Cutting a 16-site piece of the square lattice into fragments: lower bounds in the attractive Hubbard model

The sites, with one orbital each, lie on a square grid:

 1   2   3
 4   5   6       7   8
     9  10  11  12  13
    14  15  16

The 21 nearest-neighbour bonds are 1–2–3, 4–5–6, 7–8, 9–10–11–12–13, 14–15–16, 1–4, 2–5, 3–6, 5–9, 6–10, 7–12, 8–13, 9–14, 10–15 and 11–16. The Hamiltonian is H = −t Σ hᵢⱼ + U Σ nᵢ↑nᵢ↓, where hᵢⱼ = Σσ (c†ᵢσ cⱼσ + h.c.) hops along a bond. Here t = 1 and U = −6, so energies are in units of t.

We bound E₀, the lowest energy of this finite lattice model with 14 electrons, using interacting pieces of at most six sites.

Bounds are rounded outwards (lower ones down, upper ones up, after a tiny safety margin that can shift even round values). Gaps and percentages come from the printed numbers.

From above, the best determinant found gives −47.967 and a matrix-product state of bond dimension 200 gives E₀ ≤ −49.604, with a hopping energy of −13.4. For a lower bound, put xᵢ = nᵢ − 1 and qᵢ = xᵢ²/2. Since Σxᵢ = −2, the on-site terms equal −6Σqᵢ + 6, and any multiple μ(Σxᵢ + 2) can be subtracted. If H is cut into pieces, E₀ is at least the sum of their lowest eigenvalues, each taken over all electron numbers N and spins S (Anderson's bound).

Start with the bonds. Each term is shared equally among those of the 21 pieces that contain it. Here μ = −1.2, which leaves a constant of 8.4. Like pieces share a row.

piece | how many | N, S | energy ≥
−h₁₂ − 3q₁ − 2q₂ + 0.6x₁ + 0.4x₂ | 9 | 2, 0 | −3.636
−h₁₄ − 3(q₁ + q₄) + 0.6(x₁ + x₄) | 3 | 0, 0 | −4.201
−h₂₅ − 2q₂ − 1.5q₅ + 0.4x₂ + 0.3x₅ | 7 | 2, 0 | −3.064
−h₄₅ − 3q₄ − 1.5q₅ + 0.6x₄ + 0.3x₅ | 1 | 2, 0 | −3.475
−h₁₁,₁₂ − 2(q₁₁ + q₁₂) + 0.4(x₁₁ + x₁₂) | 1 | 2, 0 | −3.237

So E₀ ≥ 8.4 − 9×3.636 − 3×4.201 − 7×3.064 − 3.475 − 3.237 = −65.087. The pieces' ground states disagree: ⟨q₄⟩ is 0.381 in {4, 5} but 0.500 in {1, 4} (the symmetry-averaged trial state has 0.447). Moving a little of a term to the piece where it contributes the higher energy raises the sum.

The next table tunes the shares, then adds a free-electron piece that spans the whole graph (its minimum is −Σ|one-electron levels|), and then lets overlapping pieces trade terms Sᵢ·Sⱼ, xᵢxⱼ and longer hops that cancel in the sum. Each entry has its own tuned μ. A linking piece is a bond that those rings miss, with its neighbours if that makes at most six.

pieces | how many | sites in each | equal | tuned | free piece | trades | gap/hopping energy | seconds
bonds | 21 | 2 | −64.78 | −63.94 | −58.52 | −58.52 | 67% | 3.4
stars (a site and its neighbours) | 16 | 3–5 | −55.42 | −52.63 | −52.63 | −52.54 | 22% | 6.5
connected triples | 38 | 3 | −57.85 | −55.76 | −55.07 | −54.79 | 39% | 14
squares with linking pieces | 7 | 4–6 | −53.35 | −52.17 | −52.17 | −52.07 | 18% | 7.3
connected sets of four | 66 | 4 | −57.01 | −51.97 | −51.97 | −51.59 | 15% | 190
fused squares (joined in pairs where they share a bond) with linking pieces | 6 | 4–6 | −52.17 | −50.81 | −50.81 | −50.72 | 8.3% | 20

For the fused squares with linking pieces, the three steps remove 53%, 0% and 4% of the equal shares' gap. The connected sets of four end above the squares with linking pieces, although the latter have up to six sites.

Here is a whole certificate on the fused squares with linking pieces, with the shares from the column “tuned” rounded. Here μ = −0.15, which leaves a constant of 6.3. A piece's slack is its mean in the trial state less its bound.

piece | copies | N, S | energy ≥ | slack
−(h₁₂ + h₁₄ + h₄₅) − 0.75h₂₃ − 0.9h₂₅ − 0.3h₃₆ − 0.25h₅₆ − 6(q₁ + q₄) − 5.85q₂ − 3.05q₃ − 2.9q₅ + 0.1q₆ + 0.15(x₁ + x₄) + 0.1(x₂ + x₃) + 0.05(x₅ + x₆) | 1 | 5, 1/2 | −14.072 | 0.182
−0.25h₂₃ − 0.1h₂₅ − 0.7h₃₆ − 0.5h₅₆ − 0.2(h₅₉ + h₉,₁₀) − 0.75h₆,₁₀ − 0.15(q₂ + q₉) − 2.95q₃ − 1.3q₅ − 5.7q₆ − 1.25q₁₀ + 0.05(x₂ + x₃ + x₅ + x₆ + x₉ + x₁₀) | 1 | 4, 0 | −6.964 | 0.248
−0.25(h₅₆ + h₆,₁₀) − 0.8h₅₉ − 0.6h₉,₁₀ − 0.7h₉,₁₄ − 0.15h₁₀,₁₅ − 0.2h₁₄,₁₅ − 1.8q₅ − 0.4q₆ − 5.95q₉ − 1.7q₁₀ − 2.7q₁₄ + 0.05q₁₅ + 0.05(x₅ + x₆ + x₉ + x₁₀ + x₁₅) + 0.1x₁₄ | 1 | 4, 0 | −7.555 | 0.278
−(h₇₈ + h₈,₁₃) − 0.6(h₇,₁₂ + h₁₂,₁₃) − 5.5(q₇ + q₁₃) − 6q₈ + 0.3q₁₂ + 0.15(x₇ + x₈ + x₁₃) + 0.05x₁₂ | 1 | 4, 0 | −9.820 | 0.049
−0.4(h₇,₁₂ + h₁₁,₁₆ + h₁₂,₁₃) − 0.55h₁₀,₁₁ − h₁₁,₁₂ − 0.5(q₇ + q₁₃) − 0.45q₁₀ − 5.45q₁₁ − 6.3q₁₂ − 0.4q₁₆ + 0.05x₁₁ + 0.1x₁₂ | 1 | 6, 0 | −7.949 | 0.295
−0.2h₉,₁₀ − 0.3h₉,₁₄ − 0.45h₁₀,₁₁ − 0.85h₁₀,₁₅ − 0.6h₁₁,₁₆ − 0.8h₁₄,₁₅ − h₁₅,₁₆ + 0.1q₉ − 2.6q₁₀ − 0.55q₁₁ − 3.3q₁₄ − 6.05q₁₅ − 5.6q₁₆ + 0.05(x₉ + x₁₀ + x₁₄) + 0.1(x₁₁ + x₁₅) + 0.15x₁₆ | 1 | 4, 0 | −10.829 | 0.231

So E₀ ≥ 6.3 − 14.072 − 6.964 − 7.555 − 9.820 − 7.949 − 10.829 = −50.889. The slacks add up to 1.283, which is this certificate's gap up to rounding, and 23% of that lies in the piece on {7, 10, 11, 12, 13, 16}. The best entry in the table of all the cuts gives −50.72 ≤ E₀ ≤ −49.604.